Anisotropic three-photon Rabi model with a Kerr term: lowest level of a sector

A doublet (σz = ±1, σ₊ = σ₋† = |↑⟩⟨↓|) couples to an untruncated oscillator a. In units of a's quantum,
H = a†a + 2.5σz + 0.25a†²a² + 0.1(a³σ₊ + a†³σ₋) + 0.05(a†³σ₊ + a³σ₋).
Enclose the lowest energy E among the states that H connects to |0,↓⟩ (no quanta).

Bounds are rounded outwards (lower ones down, upper ones up). Gaps, misses and percentage errors come from the printed numbers.

a³σ₊ annihilates |0,↓⟩, and a†³σ₊ and a†³σ₋ alternately generate |0,↓⟩, |3,↑⟩, |6,↓⟩, |9,↑⟩, |12,↓⟩, …. In this chain d(n) = ⟨n|H|n⟩ and β(n) = ⟨n−1|H|n⟩², counting sites from 0.
|6j,↓⟩: d(2j) = 6j − 2.5 + 0.25(6j)(6j−1) = 9j² + 4.5j − 2.5, β(2j) = 0.01(6j)(6j−1)(6j−2).
|6j+3,↑⟩: d(2j+1) = (6j+3) + 2.5 + 0.25(6j+3)(6j+2) = 9j² + 13.5j + 7, β(2j+1) = 0.0025(6j+3)(6j+2)(6j+1).
Thus d = −2.5, 7, 11, 29.5, 42.5, 70, 92, 128.5, … and β = 0, 0.015, 1.2, 1.26, 13.2, 6.825, 48.96, 19.95, ….

For any weight q > 0, a link can lower the energy by at most qψ(n)² + (β/q)ψ(n−1)², by a completed square. So H ≥ diag R, with R(n) = d(n) − q(n) − β(n+1)/q(n+1) and q(0) = 0. The weights q(2j) = 0.25(6j)(6j−1) and q(2j+1) = 0.25(6j+3)(6j+2) give
R(2j) = 9j² + 4.5j − 2.5 − 0.25(6j)(6j−1) − 0.01(6j+1) = 5.94j − 2.51,
R(2j+1) = 9j² + 13.5j + 7 − 0.25(6j+3)(6j+2) − 0.04(6j+4) = 5.76j + 5.34.
So R = −2.51, 5.34, 3.43, 11.1, 9.37, … and E ≥ R(0) = −2.51.

Now keep sites 0 to 3 exact. Beyond site 3, R(n) ≥ R(4) = 9.37 ≥ x = −2.5017, so there the pivots of H − x, eliminated inwards by p(n) = d(n) − x − β(n+1)/p(n+1), are at least q(n). From q(4) = 33, rounding down:
p(3): 32.0017 − 13.2/33 → 31.6017
p(2): 13.5017 − 1.26/31.6017 → 13.4618
p(1): 9.5017 − 1.2/13.4618 → 9.4125
p(0): 0.0017 − 0.015/9.4125 → 0.0001
All are positive, so E ≥ −2.5017. The state ψ = (100, −1) has Σψ² = 10001 and Σdψ² = −25000 + 7 = −24993, and the links subtract 2(100√0.015) ≥ 24.4, so ⟨H⟩ ≤ (−24993 − 24.4)/10001 ≤ −2.5014.

The coupling lowers the level by S = d(0) − E ≈ 0.00159. Each row is a separate certificate, whose pivots keep more digits than the worked ones.
last site kept | lower (pivots) | upper (chain cut there) | gap/S | time
1 | −2.501606 | −2.501578 | 0.018 | 6 ms
2 | −2.501593668 | −2.501593589 | 5.0e-5 | 6 ms
3 | −2.5015936337 | −2.5015936330 | 4.4e-7 | 5 ms

The bound −2.51 misses by 529% of S, of which 16% is ⟨R⟩ − R(0) and 84% the dropped squares. Uncertified, ⟨a†a⟩ ≈ 5.15e-4 and ⟨σz⟩ ≈ −1.000.

Second-order perturbation theory about site 0 gives −2.5 − 0.015/9.5 ≈ −2.50157895, which is too high by 0.92% of S. Fourth order adds (0.015/9.5²)(0.015/9.5 − 1.2/13.5) ≈ −0.00001451, and the sum, −2.50159346, is too high by 0.011% of S. Without the odd links (rotating-wave approximation) the lowest level is the unpaired |0,↓⟩, at −2.5, which is too high by 100% of S.

With the couplings scaled by λ, new round weights, and the miss and S taken from each row's upper bound:
λ | bound from the least R | E | its miss/S
0.25 | −2.5006250 | [−2.5000988, −2.5000987] | 533%
0.5 | −2.502500 | [−2.500396, −2.500395] | 533%
1.5 | −2.52250 | [−2.50363, −2.50362] | 522%
2 | −2.54000 | [−2.50656, −2.50655] | 511%
3 | −2.5900 | [−2.5156, −2.5155] | 481%